Local energies for two electrons on a sawtooth ring of four triangles

The bonds ⟨ij⟩ are 1–2, 1–3, 1–7, 1–8, 2–3, 3–4, 3–5, 4–5, 5–6, 5–7, 6–7, 7–8. An up and a down electron hop with amplitude −t, and have energy U on the same site and V on bonded sites. Enclose the lowest eigenvalue E₀ for
  (a) t = 3; U = 6; V = 1
  (b) t = 3; U = 8; V = −1
  (c) t = 1 on 1–3, 1–7, 3–5, 5–7 and 2 elsewhere; U = −8; V = −4

Bounds are rounded outwards (lower ones down, upper ones up). Percentages come from the rounded numbers as printed.

(a) Let ψ depend on the particles' sites, in the order named. No off-diagonal element is positive, so by Perron–Frobenius some ground state is nonnegative and has every symmetry. Up to the site permutations (1 3 5 7)(2 4 6 8) and (1 3)(4 8)(5 7), and exchanging the electrons, the amplitudes (with their weights) are ψ₁ on [1,1] (4), ψ₂ on [1,2] (16), ψ₃ on [1,3] (8), ψ₄ on [1,4] (16), ψ₅ on [1,5] (4), ψ₆ on [2,2] (4), ψ₇ on [2,4] (8), ψ₈ on [2,6] (4). The weight w counts the configurations that share an amplitude. H is symmetric for the squared norm Σ wψ², and ⟨H⟩ = Σ wψ(Hψ)/Σ wψ². On the amplitudes, H acts as
  (Hψ)₁ = 6ψ₁ − 12ψ₂ − 12ψ₃
  (Hψ)₂ = −3ψ₁ − 2ψ₂ − 3ψ₃ − 3ψ₄ − 3ψ₆ − 3ψ₇
  (Hψ)₃ = −6ψ₁ − 6ψ₂ + ψ₃ − 6ψ₄ − 6ψ₅
  (Hψ)₄ = −3ψ₂ − 3ψ₃ − 3ψ₄ − 3ψ₅ − 3ψ₇ − 3ψ₈
  (Hψ)₅ = −12ψ₃ − 12ψ₄
  (Hψ)₆ = −12ψ₂ + 6ψ₆
  (Hψ)₇ = −6ψ₂ − 6ψ₄
  (Hψ)₈ = −12ψ₄
The row sums are −18, −17, −23, −18, −24, −6, −12, −12, so E₀ ≥ −24 (Gershgorin).

For any positive ψ, the lowest level is a weighted average of the entry-by-entry ratios Hψ/ψ, as the overlap of ψ with that nonnegative ground state shows. So the least ratio is a lower bound (Barta), while ⟨H⟩ is an upper bound. ψ = (4, 3, 5, 3, 5, 2, 2, 2) gives Hψ = (−72, −54, −85, −60, −96, −24, −36, −36), with ratios −18, −18, −17, −20, −19.2, −12, −18, −18. The least gives E₀ ≥ −20, and ⟨H⟩ = (−1152 − 2592 − 3400 − 2880 − 1920 − 192 − 576 − 288)/(64 + 144 + 200 + 144 + 100 + 16 + 32 + 16) = −3250/179 ≤ −18.1564.

ψ = (12, 9, 15, 11, 17, 5, 7, 8) gives Hψ = (−216, −168, −279, −201, −312, −78, −120, −132), with ratios of about −18, −18.67, −18.6, −18.27, −18.35, −15.6, −17.14, −16.5. The least gives E₀ ≥ −56/3 ≥ −18.6667, and ⟨H⟩ = (−10368 − 24192 − 33480 − 35376 − 21216 − 1560 − 6720 − 4224)/(576 + 1296 + 1800 + 1936 + 1156 + 100 + 392 + 256) = −5714/313 ≤ −18.2555.

Hence −18.6667 ≤ E₀ ≤ −18.2555, a gap of 2.3% of the trial energy's depth below the best unsymmetrized configuration (at 0). Numerically (uncertified) E₀ ≈ −18.2719, so the lower bound has 96% of the slack.

(b) Now
  (Hψ)₁ = 8ψ₁ − 12ψ₂ − 12ψ₃
  (Hψ)₂ = −3ψ₁ − 4ψ₂ − 3ψ₃ − 3ψ₄ − 3ψ₆ − 3ψ₇
  (Hψ)₃ = −6ψ₁ − 6ψ₂ − ψ₃ − 6ψ₄ − 6ψ₅
  (Hψ)₄ = −3ψ₂ − 3ψ₃ − 3ψ₄ − 3ψ₅ − 3ψ₇ − 3ψ₈
  (Hψ)₅ = −12ψ₃ − 12ψ₄
  (Hψ)₆ = −12ψ₂ + 8ψ₆
  (Hψ)₇ = −6ψ₂ − 6ψ₄
  (Hψ)₈ = −12ψ₄
The row sums are −16, −19, −25, −18, −24, −4, −12, −12, so E₀ ≥ −25.

ψ = (4, 3, 5, 3, 5, 2, 2, 2) gives Hψ = (−64, −60, −95, −60, −96, −20, −36, −36), with ratios −16, −20, −19, −20, −19.2, −10, −18, −18. The least gives E₀ ≥ −20, and ⟨H⟩ = (−1024 − 2880 − 3800 − 2880 − 1920 − 160 − 576 − 288)/(64 + 144 + 200 + 144 + 100 + 16 + 32 + 16) = −3382/179 ≤ −18.8938.

ψ = (13, 11, 18, 12, 19, 5, 8, 8) gives Hψ = (−244, −212, −348, −228, −360, −92, −138, −144), with ratios of about −18.77, −19.27, −19.33, −19, −18.95, −18.4, −17.25, −18. The least gives E₀ ≥ −58/3 ≥ −19.3334, and ⟨H⟩ = (−12688 − 37312 − 50112 − 43776 − 27360 − 1840 − 8832 − 4608)/(676 + 1936 + 2592 + 2304 + 1444 + 100 + 512 + 256) ≤ −18.9947.

Hence −19.3334 ≤ E₀ ≤ −18.9947, a gap of 1.9% of the trial energy's depth below the best unsymmetrized configuration (at −1). Numerically E₀ ≈ −19.0072, so the lower bound has 96% of the slack.

(c) Now
  (Hψ)₁ = −8ψ₁ − 8ψ₂ − 4ψ₃
  (Hψ)₂ = −2ψ₁ − 5ψ₂ − 2ψ₃ − ψ₄ − 2ψ₆ − 2ψ₇
  (Hψ)₃ = −2ψ₁ − 4ψ₂ − 4ψ₃ − 4ψ₄ − 2ψ₅
  (Hψ)₄ = −ψ₂ − 2ψ₃ − ψ₄ − 2ψ₅ − 2ψ₇ − 2ψ₈
  (Hψ)₅ = −4ψ₃ − 8ψ₄
  (Hψ)₆ = −8ψ₂ − 8ψ₆
  (Hψ)₇ = −4ψ₂ − 4ψ₄
  (Hψ)₈ = −8ψ₄
The row sums are −20, −14, −16, −10, −12, −16, −8, −8, so E₀ ≥ −20.

ψ = (5, 3, 3, 2, 2, 4, 2, 2) gives Hψ = (−76, −45, −46, −23, −28, −56, −20, −16), with ratios of about −15.2, −15, −15.33, −11.5, −14, −14, −10, −8. The least gives E₀ ≥ −46/3 ≥ −15.3334, and ⟨H⟩ = (−1520 − 2160 − 1104 − 736 − 224 − 896 − 320 − 128)/(100 + 144 + 72 + 64 + 16 + 64 + 32 + 16) = −1772/127 ≤ −13.9527.

ψ = (13, 7, 7, 3, 4, 9, 3, 2) gives Hψ = (−188, −102, −102, −42, −52, −128, −40, −24), with ratios of about −14.46, −14.57, −14.57, −14, −13, −14.22, −13.33, −12. The least gives E₀ ≥ −102/7 ≥ −14.5715, and ⟨H⟩ = (−9776 − 11424 − 5712 − 2016 − 832 − 4608 − 960 − 192)/(676 + 784 + 392 + 144 + 64 + 324 + 72 + 16) = −1480/103 ≤ −14.3689.

Hence −14.5715 ≤ E₀ ≤ −14.3689, a gap of 3.2% of the trial energy's depth below the best unsymmetrized configuration (at −8). Numerically E₀ ≈ −14.3837, so the lower bound has 93% of the slack.